Heisenberg triangular-lattice fragment of six spins with a staggered mode

With Pauli matrices X, Y, Z, and no cut-off on the quanta, whose energy is the unit,
H = h + a†a + gV(a + a†), g = 0.2,
h = 0.5(X₁X₂ + Y₁Y₂ + Z₁Z₂ + X₂X₃ + Y₂Y₃ + Z₂Z₃ + X₃X₄ + Y₃Y₄ + Z₃Z₄ + X₃X₆ + Y₃Y₆ + Z₃Z₆ + X₄X₅ + Y₄Y₅ + Z₄Z₅ + X₄X₆ + Y₄Y₆ + Z₄Z₆ + X₅X₆ + Y₅Y₆ + Z₅Z₆),
V = Z₁ − Z₂ + Z₃ − Z₄ + Z₅ − Z₆.
Enclose the lowest energy E.

Bounds are rounded outwards (lower ones down, upper ones up). Gaps come from the printed numbers.

h has the lowest level −5.202. With |A|² = A†A, dropping |a + gV|² leaves h − 0.04V² ≥ −5.988, where
V² = 6 − 2(Z₁Z₂ − Z₁Z₃ + Z₁Z₄ − Z₁Z₅ + Z₁Z₆ + Z₂Z₃ − Z₂Z₄ + Z₂Z₅ − Z₂Z₆ + Z₃Z₄ − Z₃Z₅ + Z₃Z₆ + Z₄Z₅ − Z₄Z₆ + Z₅Z₆).
The bound ignores the commutators
C = [h, V] = 2i(X₁Y₂ − Y₁X₂ − X₂Y₃ + Y₂X₃ + X₃Y₄ − Y₃X₄ + X₃Y₆ − Y₃X₆ − X₄Y₅ + Y₄X₅ + X₅Y₆ − Y₅X₆),
D = [V, C] = −8(X₁X₂ + Y₁Y₂ + X₂X₃ + Y₂Y₃ + X₃X₄ + Y₃Y₄ + X₃X₆ + Y₃Y₆ + X₄X₅ + Y₄Y₅ + X₅X₆ + Y₅Y₆),
C†C = 48 − 8(Z₁Z₂ − X₁X₃ − Y₁Y₃ + Z₂Z₃ − X₂X₄ − Y₂Y₄ − X₂X₆ − Y₂Y₆ + Z₃Z₄ + Z₃Z₆ + Z₄Z₅ + Z₅Z₆) + 16(X₃X₅ + Y₃Y₅ + X₄X₆ + Y₄Y₆) + 8(X₁Y₂X₃Y₄ − X₁Y₂Y₃X₄ − Y₁X₂X₃Y₄ + Y₁X₂Y₃X₄ + X₁Y₂X₃Y₆ − X₁Y₂Y₃X₆ − Y₁X₂X₃Y₆ + Y₁X₂Y₃X₆ − X₁Y₂X₄Y₅ + X₁Y₂Y₄X₅ + Y₁X₂X₄Y₅ − Y₁X₂Y₄X₅ + X₁Y₂X₅Y₆ − X₁Y₂Y₅X₆ − Y₁X₂X₅Y₆ + Y₁X₂Y₅X₆ + X₂Y₃X₄Y₅ − X₂Y₃Y₄X₅ − Y₂X₃X₄Y₅ + Y₂X₃Y₄X₅ − X₂Y₃X₅Y₆ + X₂Y₃Y₅X₆ + Y₂X₃X₅Y₆ − Y₂X₃Y₅X₆ − X₃X₄Y₅Y₆ − X₃Y₄Y₅X₆ − Y₃X₄X₅Y₆ − Y₃Y₄X₅X₆) + 16(X₃Y₄X₅Y₆ + Y₃X₄Y₅X₆).

Eigenstates have ⟨[H, Va]⟩ = ⟨(C − V)a − gV²⟩ = 0. Adding cg times this and its adjoint turns the square into |a + g(1 − c)V − gcC|², and leaves h − g²[(1 + c²)V² − c(1 − c)D + c²C†C]. Its lowest level, a lower bound on E for any c, is at least −5.820 at c = 0.1, −5.775 at 0.15, −5.756 at 0.2, −5.762 at 0.25 and −5.794 at 0.3 (near the best of eleven values tried, 20 ms in all). For c = 0.2 the operator is
h − 0.0416V² + 0.0064D − 0.0016C†C.

The adiabatic bound works with the coordinate q = (a + a†)/2 instead. The zero-point energy of an oscillator of frequency κ gives a†a ≥ (1 − κ²)q² − (1 − κ)/2, and what is left can be minimized at each q. The lowest level of h + 0.4qV is concave in q, so it lies above its chords, and its slope is at most 2.4 in size. At q = 0, ±0.2, …, ±1.4 it is at least −5.202, −5.27, −5.454, −5.716, −6.028, −6.373, −6.741, −7.126. With κ = 0.3 the worst piece is −4.648 − 1.725q + 0.91q² − 0.35, at q ≈ 0.948, so E ≥ −5.816. A finer and wider grid gives −5.813 at κ = 0.25, and a coherent state at q = 0.85 gives E ≤ −5.388.

Ritz gives −5.453 with 1 quantum, −5.536 with 2, −5.5790 with 4 and −5.5826151 with 8. From below, E ≥ x if every 64×64 pivot Fₙ = h + n − x − (n + 1)g²VFₙ₊₁⁻¹V is positive, where a completed square shows Fₙ ≥ n/2 for large n. With that and Ritz at 19 quanta, E is in [−5.5826182, −5.5826181] (0.1 s). Relative to the shift from h's level (≈ 0.381) the gaps are 106% (square), 46% (commutator) and 60% (adiabatic).

uncertified means | h | V² | D | C†C
lowest level at c = 0 | −5.11 | 21.96 | 55.29 | 51.07
at c = 0.2 | −5.06 | 23.00 | 53.55 | 49.26
Ritz state, with ⟨a†a⟩ ≈ 0.40 | −4.87 | 22.43 | 51.04 | 74.29

As g varies, with the lower bounds on the left:
g | square | commutator (c) | adiabatic (κ) | E | coherent state
0.05 | −5.246 | −5.230 (0.2) | −5.232 (0.94) | [−5.219, −5.218] | −5.201
0.1 | −5.381 | −5.318 (0.2) | −5.324 (0.8) | [−5.273, −5.272] | −5.201
0.15 | −5.621 | −5.482 (0.2) | −5.494 (0.5) | [−5.381, −5.380] | −5.201
0.2 | −5.988 | −5.756 (0.2) | −5.813 (0.25) | [−5.583, −5.582] | −5.388
0.3 | −7.217 | −6.880 (0.15) | −7.123 (0.1) | [−6.686, −6.685] | −6.644
0.4 | −9.267 | −8.984 (0.1) | −9.348 (0.05) | [−8.876, −8.875] | −8.859